Barta's bound for the Heisenberg model on an 8-site fragment of the honeycomb lattice

For 8 spins 1/2, H = Σ Sᵢ·Sⱼ over 7 bonds: 1–3, 2–4, 3–5, 4–5, 4–7, 6–7, 7–8. Bound the lowest energy E with total Sᶻ = 0, and the step from E to the lowest energy with Sᶻ = 1.

Bounds are rounded outwards (lower ones down, upper ones up) unless marked “about”. Errors and the step's range come from the printed bounds.

Rotating the sublattice {1,2,5,7} by π about z (Marshall) makes every exchange element −1/2, so E ≥ min Hψ/ψ for any ψ > 0 on the 70 configurations with 4 spins down. By Lieb–Mattis the ground state has spin (4 − 4)/2 = 0, so E is its energy. If a counts antiparallel bonds, ψ = 1 has Hψ/ψ = 1.75 − a. As a is at most 7 and averages 7×2×4×4/(8×7) = 4, −5.25 ≤ E ≤ −2.250.

Take ψ = tᵃ with t = 1.36. Exchanging an antiparallel bond's spins adds −½t^(the change in a) to the diagonal energy. The worst configuration at each a:
a | configurations | down spins of the worst | Hψ/ψ
7 | 2 | {1,2,5,7} | −1.75 − ½(t⁻¹ + 4t⁻² + t⁻³ + t⁻⁴) ≥ −3.544
6 | 2 | {2,3,5,7} | −1.25 − ½(t + t⁻¹ + 3t⁻² + t⁻⁴) ≥ −3.255
5 | 24 | {1,4,5,7} | −0.75 − ½(t² + 3 + t⁻¹) ≥ −3.543
4 | 18 | {1,2,4,7} | −0.25 − ½(t³ + t + 2) ≥ −3.188
3 | 14 | {1,2,3,6} | 0.25 − ½(3t²) ≥ −2.525
2 | 10 | {2,3,4,5} | 0.75 − ½(t⁴ + t) ≥ −1.641
So E ≥ −3.544. Raising t worsens the row a = 5, and lowering it a = 7. Numerically, those values of a hold 39% and 33% of the true state's weight.

For comparison, H is the sum of the stars of 1, 2 and 3 bonds around {1,2,5,7}, with the minima −(1 + 2)/4, −(2 + 2)/4 and −(3 + 2)/4, so E ≥ −2×0.75 − 1 − 1.25 = −3.75.

The eigenvector certifies −3.08728 ≤ E ≤ −3.08727. Barta's and Rayleigh's bounds, each optimized, with parameters counted after symmetry and errors relative to that upper end:
  tᵃ (1 parameter): −3.543 (15%) and −2.985 (3.3%)
  a factor per bond (6 parameters): −3.248 (5.2%) and −3.053 (1.1%)
  + pairs at distance 2 (13 parameters): −3.148 (2.0%) and −3.0773 (0.32%)
  + all pairs (15 parameters): −3.122 (1.1%) and −3.0836 (0.12%)
Rayleigh's best t is about 1.642, and at its unrounded value Barta's bound is about −4.3.

With 3 spins down, such functions give [−3.048, −2.99736]. So by them alone the singlet–triplet gap lies between −3.048 + 3.0836 = 0.0356 and −2.99736 + 3.122 = 0.12464. That sector's eigenvector certifies [−2.99790, −2.99789], and the two eigenvectors narrow the difference to [0.08937, 0.08939].